An infinite flat honeycomb sheet of SiO, with a cell of 5.7 bohr and model ions

The sheet has two axes of 5.7 bohr at 120°, and each cell holds Si at (1/3, 2/3, 0) and O at (2/3, 1/3, 0), given as two fractions of those axes and a height z in bohr. The atoms are clamped model ions, with Z = 4, r_c = 1 for Si, and Z = 6, r_c = 0.55 for O. They repel as point charges, and attract an electron by −Z[erf(2r/r_c + 2) + erf(2r/r_c − 2)]/2r. Electrons, N = 10 per cell, move in all of three-dimensional space with kinetic energy p²/2 and repulsion 1/r (atomic units). Bound the ground-state energy per cell, e, in the limit of large periodic supercells.

Bounds are rounded outwards (lower ones down, upper ones up). Gaps and percentages come from the printed numbers.

From below. Replace the repulsion by erf(r/s)/r with s = 1.2, which is smaller and has a positive Fourier transform. Its energy then lies above its tangent at any reference charge (Onsager). Neutralize each ion by Gaussian clouds ∝ exp(−r²/w²), with the charges Si 2.1 (w = 1.9) + 1.9 (w = 3.1); O 6 (w = 1.2). The electrons become independent, and a cloud of charge q adds q erf(r/√(w² + s²))/r to its ion's potential, which makes it short-ranged:

r | 0.4 | 0.7 | 1 | 2 | 3
Si | 1.2 | 0.53 | −0.39 | −0.59 | −0.17
O | 0.61 | −2.9 | −2.4 | −0.29 | −0.025

The constants per cell are −N/(s√π) = −4.702 for the electrons' self-energy, −12.241 for the clouds', and 3.091 from the leftover repulsions Σqq′ erfc(d/√(w² + w′² + s²))/d between sites at distance d. They come from these pairs, at unrounded d:

pair | d | number per cell | energy
Si–O | 3.291 | 3 | 2.730
Si–Si | 5.700 | 3 | 0.307
O–O | 5.700 | 3 | 0.002
Si–O | 6.582 | 3 | 0.045
Si–O | 8.707 | 6 | 0.004
others | – | – | 0.003

Neumann walls can only lower the levels, so cut space at a centred slab of thickness 11. Outside it the potential exceeds −0.0093, so nothing there lies below the Fermi level, −0.0120. Each screened ion's potential is negative from the walls on, so adding its mirror images lowers the potential inside and makes it periodic. Those bands are certified with 3505 cosine and plane waves, where a Schur complement for the others costs 0.0020, and on 100 k-points, where concavity in k costs 0.027. With both allowances they sum to at least −5.403, and the occupied ones, with all but the farthest waves' part of that complement, are:

band | parity | near k = 0 | sampled range | electrons | energy
1 | even in z | −1.287 | −1.287 to −1.264 | 2 | −2.543
2 | even in z | −0.389 | −0.597 to −0.389 | 2 | −1.096
3 | even in z | −0.389 | −0.519 to −0.389 | 2 | −0.896
4 | odd in z | −0.384 | −0.384 to −0.298 | 2 | −0.660
5 | even in z | −0.255 | −0.255 to 0.082 | 1.52 | −0.170
6 | odd in z | 0.031 | −0.029 to 0.039 | 0.48 | −0.010
The energies total −5.375. Concavity, the farthest waves and rounding take off another 0.028.

From above. Take Bloch orbitals that vanish on the walls (3342 waves, periodic parts frozen around each of 25 k-points). Confining the electric field to the slab can only raise its energy (Thomson), which bounds the electrostatics by an Ewald sum over mirror images, whose cores only repel. The freezing damps exchange at separation r by no more than a factor 1 − (r/13)², and what lies beyond is negative and dropped.

trial state | kinetic | ions and Hartree ≤ | exchange ≤ | e ≤ | time
unpolarized | 7.326 | −19.156 | −3.494 | −15.32 | 31 s

The lower bound depends on the clouds as follows, each with its own s. The sums list the three constants in the order above, and gaps are relative to the trial state's exchange energy.

clouds | s | constants + bands | e ≥ | gap to −15.32, over 3.494 | time
points (w = 0) | 1.9 | −2.969 − 15.441 + 0.314 − 4.250 | −22.35 | 201% | 39 s
Si 4 (w = 2.4); O 6 (w = 1.2) | 1.2 | −4.702 − 12.280 + 2.711 − 4.993 | −19.27 | 113% | 36 s
Si 2.1 (w = 1.9) + 1.9 (w = 3.1); O 6 (w = 1.2) | 1.2 | −4.702 − 12.241 + 3.091 − 5.403 | −19.26 | 113% | 37 s

At fixed clouds, s trades two losses, measured here in the best trial state: the dropped repulsion erfc(r/s)/r, mirror images included, and the energy of the density's fluctuations about its mean.

s | dropped repulsion | fluctuations | constants + bands | e ≥
0.54 | 0.312 | 7.22 | −10.448 − 13.999 + 2.531 − 1.841 | −23.76
0.84 | 0.774 | 3.77 | −6.717 − 13.273 + 2.731 − 2.992 | −20.26
1.2 | 1.59 | 2.10 | −4.702 − 12.241 + 3.091 − 5.403 | −19.26
1.5 | 2.46 | 1.42 | −3.761 − 11.360 + 3.496 − 8.089 | −19.72
1.8 | 3.45 | 1.02 | −3.134 − 10.519 + 3.996 − 11.035 | −20.70

The walls can also be moved in. The spreads are the electrons' uncertified rms z.

slab | potential outside ≥ | e ≥ (Neumann) | spread | e ≤ (Dirichlet) | spread
7 | −0.13 | −19.44 | some at the floor | −15.15 | 1.12
9 | −0.035 | −19.28 | some at the floor | −15.29 | 1.21
11 | −0.0093 | −19.26 | 1.19 | −15.32 | 1.25

So −19.26 ≤ e ≤ −15.32, a gap of 0.394 per electron. Per cell it is 113% of the trial exchange energy and 26% of the upper bound's size. Narrowing the slab to 7 costs 0.18 below and 0.17 above, and there the proved floor outside, which is not sharp, limits the Fermi level. At s = 1.2 the two losses make up 40.4% and 53.3% of the gap, and the band sum's allowances 0.7%, which leaves 5.6% for the rest.